Sharing out the kinetic energy in BeHeH₄⁹⁺ as a piece of the body-centred cubic lattice

Nuclei 1–6, of charges 4, 1, 1, 2, 1, 1, are fixed at (0,3,1), (1,0,0), (1,2,0), (2,1,1), (3,2,0) and (3,2,2), in units of 0.5/√3. An electron in ℝ³, at distances r₁, …, r₆ from them, has H = −½Δ − 4/r₁ − 1/r₂ − 1/r₃ − 2/r₄ − 1/r₅ − 1/r₆ in atomic units. How well do fragments of fewer than 6 nuclei bound its ground energy E from below?

Bounds are rounded outwards (lower ones down, upper ones up). Gaps, and the percentages of them closed, come from the printed bounds.

The point group is C₁, and no two sites are equivalent. The distances are
site | to 1 | to 2 | to 3 | to 4 | to 5 | to 6
1 | 0 | 0.957 | 0.5 | 0.816 | 0.957 | 0.957
2 | 0.957 | 0 | 0.577 | 0.5 | 0.816 | 1
3 | 0.5 | 0.577 | 0 | 0.5 | 0.577 | 0.816
4 | 0.816 | 0.5 | 0.5 | 0 | 0.5 | 0.5
5 | 0.957 | 0.816 | 0.577 | 0.5 | 0 | 0.577
6 | 0.957 | 1 | 0.816 | 0.5 | 0.577 | 0

If H is an average of Hamiltonians with charges on fewer sites, E is at least the average of their ground energies, since H's ground state is a trial state for each of these fragments. Single atoms do best with charge 10 each and the weights 2/5, 1/10, 1/10, 1/5, 1/10 and 1/10, which gives E ≥ −50. For more sites, a search with linear programs picks weights, and charges in steps of 0.5. Beyond pairs it skips some sets of sites, favouring the most spread out. Pairs are certified in spheroidal coordinates, larger fragments by Birman–Schwinger.

With nearest-neighbour pairs:
−½Δ − 7/r₁ − 1.5/r₃ (sites 0.5 apart) ≥ −27.53, weight 2/7
−½Δ − 7/r₁ − 2/r₃ ≥ −28.56, weight 2/7
−½Δ − 7/r₂ − 4.5/r₄ (sites 0.5 apart) ≥ −33.98, weight 1/7
−½Δ − 5/r₄ − 7/r₅ (sites 0.5 apart) ≥ −35.17, weight 1/7
−½Δ − 4.5/r₄ − 7/r₆ (sites 0.5 apart) ≥ −33.98, weight 1/7
The charges add up: (2/7)(7) + (2/7)(7) = 4 on {1}; (1/7)(7) = 1 on {2}; (2/7)(1.5) + (2/7)(2) = 1 on {3}; (1/7)(4.5) + (1/7)(5) + (1/7)(4.5) = 2 on {4}; (1/7)(7) = 1 on {5}; (1/7)(7) = 1 on {6}. So E ≥ −(2/7)(27.53) − (2/7)(28.56) − (1/7)(33.98) − (1/7)(35.17) − (1/7)(33.98) ≥ −30.76.

With all pairs:
−½Δ − 5/r₁ − 5/r₂ (sites 0.957 apart) ≥ −18.43, weight 1/5
−½Δ − 5/r₁ − 5/r₄ (sites 0.816 apart) ≥ −19.73, weight 2/5
−½Δ − 5/r₁ − 5/r₅ (sites 0.957 apart) ≥ −18.43, weight 1/5
−½Δ − 5/r₃ − 5/r₆ (sites 0.816 apart) ≥ −19.73, weight 1/5
The charges add up: (1/5)(5) + (2/5)(5) + (1/5)(5) = 4 on {1}; (1/5)(5) = 1 on {2}; (1/5)(5) = 1 on {3}; (2/5)(5) = 2 on {4}; (1/5)(5) = 1 on {5}; (1/5)(5) = 1 on {6}. So E ≥ −(1/5)(18.43) − (2/5)(19.73) − (1/5)(18.43) − (1/5)(19.73) ≥ −19.21.

With triples:
−½Δ − 4/r₁ − 2.5/r₂ − 3/r₄ (sites 0.957, 0.816, 0.5 apart) ≥ −15.58, weight 14/45
−½Δ − 4.5/r₁ − 4/r₂ − 4/r₅ (sites 0.957, 0.957, 0.816 apart) ≥ −19.80, weight 1/18
−½Δ − 3.5/r₁ − 3/r₃ − 3/r₆ (sites 0.5, 0.957, 0.816 apart) ≥ −16.42, weight 23/90
−½Δ − 3.5/r₁ − 3.5/r₃ − 3.5/r₆ ≥ −18.62, weight 1/15
−½Δ − 4/r₁ − 3/r₄ − 2.5/r₅ (sites 0.816, 0.957, 0.5 apart) ≥ −15.58, weight 2/45
−½Δ − 4.5/r₁ − 3.5/r₄ − 2.5/r₅ ≥ −18.15, weight 4/15
The charges add up: (14/45)(4) + (1/18)(4.5) + (23/90)(3.5) + (1/15)(3.5) + (2/45)(4) + (4/15)(4.5) = 4 on {1}; (14/45)(2.5) + (1/18)(4) = 1 on {2}; (23/90)(3) + (1/15)(3.5) = 1 on {3}; (14/45)(3) + (2/45)(3) + (4/15)(3.5) = 2 on {4}; (1/18)(4) + (2/45)(2.5) + (4/15)(2.5) = 1 on {5}; (23/90)(3) + (1/15)(3.5) = 1 on {6}. So E ≥ −(14/45)(15.58) − (1/18)(19.80) − (23/90)(16.42) − (1/15)(18.62) − (2/45)(15.58) − (4/15)(18.15) ≥ −16.92.

With quadruples:
−½Δ − 4/r₁ − 2/r₂ − 3/r₃ − 3/r₆ (sites 0.957, 0.5, 0.957, 0.577, 1, 0.816 apart) ≥ −20.77, weight 1/3
−½Δ − 4/r₁ − 0.5/r₂ − 3/r₄ − 1.5/r₅ (sites 0.957, 0.816, 0.957, 0.5, 0.816, 0.5 apart) ≥ −14.65, weight 2/3
The charges add up: (1/3)(4) + (2/3)(4) = 4 on {1}; (1/3)(2) + (2/3)(0.5) = 1 on {2}; (1/3)(3) = 1 on {3}; (2/3)(3) = 2 on {4}; (2/3)(1.5) = 1 on {5}; (1/3)(3) = 1 on {6}. So E ≥ −(1/3)(20.77) − (2/3)(14.65) ≥ −16.69.

All 6 nuclei together, with 8 Sturmian shells each, give −16.37 ≤ E ≤ −16.21 in 1.7 s. Gaps are measured from −16.21.
fragments | site sets tried | lower | gap/(−E) | previous gap closed | added time
atoms | 6 | −50 | 208% | – | –
nearest-neighbour pairs | 5 | −30.76 | 90% | 57% | 0.5 s
all pairs | 15 | −19.21 | 19% | 79% | 0.3 s
triples | 10 | −16.92 | 4.4% | 76% | 18 s
quadruples | 7 | −16.69 | 3.0% | 32% | 48 s

By weight, the chosen pairs are 0.872 apart, against 0.703 over all 15 pairs. Searching again without one pair takes −19.21 to −23.26 for {1,4}, −19.91 for {1,2}, −19.91 for {1,5} and −19.89 for {3,6}. The pair bound lets each fragment choose its own state, with these uncertified moments:
state | ⟨−½Δ⟩ | ⟨1/r⟩ at 1 | ⟨1/r⟩ at 2 | ⟨1/r⟩ at 3 | ⟨1/r⟩ at 4 | ⟨1/r⟩ at 5 | ⟨1/r⟩ at 6
{1,2}, charges 5, 5 | 11.0 | 2.94 | 2.94 | – | – | – | –
{1,4}, charges 5, 5 | 10.9 | 3.07 | – | – | 3.07 | – | –
{1,5}, charges 5, 5 | 11.0 | 2.94 | – | – | – | 2.94 | –
{3,6}, charges 5, 5 | 10.9 | – | – | 3.07 | – | – | 3.07
all 6 | 7.1 | 3.40 | 1.31 | 2.36 | 1.74 | 1.35 | 1.28
On average they pay 10.9 of kinetic energy for 30.1 of attraction, where the real state pays 7.1 for 23.3.